A one-dimensional mixture of two Bose gases and one Fermi gas with contact repulsion

Spinless particles fill an infinite line, with ħ = 1, total density 1 and pair potentials λc δ(x − x′). We bound the ground-state energy per particle, E, at λ = 0.05, 0.2, 1 and 10.

Species | Density | Mass | c with A | c with B | c with C
A (boson) | 0.4 | 1 | 2 | 1 | 2
B (boson) | 0.1 | 2 | 1 | 4 | 6
C (fermion) | 0.5 | 2 | 2 | 6 | –

Bounds on E and e(γ) are rounded outwards (lower ones down, upper ones up). Gaps come from the printed numbers.

A Lieb–Liniger gas of density n, inverse mass μ and coupling g has the energy density μn³e(γ)/2, with γ = g/(μn). Here e rises from γ at weak coupling to π²/3, and is enclosed from its integral equation, at the unrounded γ. The lowest state of any symmetry is bosonic, so this is a lower bound for any set of species that share μ and g. Split H into such pieces, where the μ's of those that hold a species add to at most its 1/mass, and the g's of those that hold a pair to at most its λc. The pieces' energies add to a lower bound. Like fermions never meet, so their coupling counts as ∞.

λ | Piece | n | μ | g | γ | e(γ) ≥ | Energy
0.05 | ABC | 1 | 0.022 | 0.05 | 2.27 | 1.141 | 0.01255
0.05 | AC | 0.9 | 0.018 | 0.05 | 3.09 | 1.374 | 0.00901
0.05 | BC | 0.6 | 0.018 | 0.15 | 13.9 | 2.526 | 0.00491
0.05 | C | 0.5 | 0.442 | ∞ | ∞ | 3.289 | 0.09086
So E ≥ 0.1173. Unused coupling: BC 0.1.
0.2 | ABC | 1 | 0.086 | 0.2 | 2.33 | 1.158 | 0.0498
0.2 | AC | 0.9 | 0.073 | 0.2 | 3.04 | 1.363 | 0.0363
0.2 | BC | 0.6 | 0.072 | 0.6 | 13.9 | 2.526 | 0.0196
0.2 | C | 0.5 | 0.269 | ∞ | ∞ | 3.289 | 0.0553
So E ≥ 0.161. Unused coupling: BC 0.4.
1 | ABC | 1 | 0.27 | 1 | 3.70 | 1.521 | 0.2053
1 | AC | 0.9 | 0.221 | 0.985 | 4.95 | 1.760 | 0.1418
1 | BC | 0.6 | 0.009 | 2.1 | 389 | 3.256 | 0.0032
1 | A | 0.4 | 0.509 | 0.015 | 0.0737 | 0.06553 | 0.0011
1 | B | 0.1 | 0.221 | 0.9 | 40.7 | 2.989 | 0.0003
So E ≥ 0.351. Unused coupling: AC 0.015, BC 2.9.
10 | ABC | 1 | 0.5 | 10 | 20.0 | 2.724 | 0.6810
10 | A | 0.4 | 0.5 | 10 | 50.0 | 3.042 | 0.0487
So E ≥ 0.729. Unused coupling: AC 10, BB 30, BC 50.

From above, a group of species shares one Lieb–Liniger wavefunction, with μ averaged over its particles and g over its pairs. Groups that overlap are independent, and add the mean field λc n n′ for each two of their species. Separate domains divide the line; n is then the density inside one, and its energy is weighted by its share.

λ | Group | Domain (share) | n | μ | g | γ | e(γ) ≤ | Energy
0.05 | A | 1 (1) | 0.4 | 1 | 0.1 | 0.250 | 0.2010 | 0.00643
0.05 | B | 1 (1) | 0.1 | 0.5 | 0.2 | 4.00 | 1.585 | 0.00040
0.05 | C | 1 (1) | 0.5 | 0.5 | ∞ | ∞ | 3.290 | 0.10281
Mean field adds 0.03700, so E ≤ 0.1467.
0.2 | A | 1 (0.91) | 40/91 | 1 | 0.4 | 0.910 | 0.5944 | 0.0230
0.2 | C | 1 (0.91) | 50/91 | 0.5 | ∞ | ∞ | 3.290 | 0.1242
0.2 | B | 2 (0.09) | 10/9 | 0.5 | 0.8 | 1.44 | 0.8377 | 0.0259
Mean field adds 0.0879, so E ≤ 0.261.
1 | AB | 1 (0.41) | 50/41 | 0.9 | 1.76 | 1.60 | 0.9038 | 0.3024
1 | C | 2 (0.59) | 50/59 | 0.5 | ∞ | ∞ | 3.290 | 0.2954
So E ≤ 0.598.
10 | AB | 1 (0.53) | 50/53 | 0.9 | 17.6 | 20.7 | 2.742 | 0.5491
10 | C | 2 (0.47) | 50/47 | 0.5 | ∞ | ∞ | 3.290 | 0.4654
So E ≤ 1.015.

Method | λ = 0.05 | λ = 0.2 | λ = 1 | λ = 10
E ≥, pieces of one species (0.03 s per λ) | 0.1096 | 0.123 | 0.160 | 0.200
E ≥, pieces of up to two species (0.05 s) | 0.1150 | 0.151 | 0.307 | 0.619
E ≥, pieces of up to three species (0.06 s) | 0.1173 | 0.161 | 0.351 | 0.729
E ≤, all independent | 0.1467 | 0.272 | 0.901 | 7.601
E ≤, one group | 1.1515 | 1.152 | 1.152 | 1.152
E ≤, all apart | 0.2259 | 0.359 | 0.641 | 1.020
E ≤, best grouping | 0.1467 | 0.261 | 0.598 | 1.015
best gap/upper bound | 20% | 38% | 41% | 28%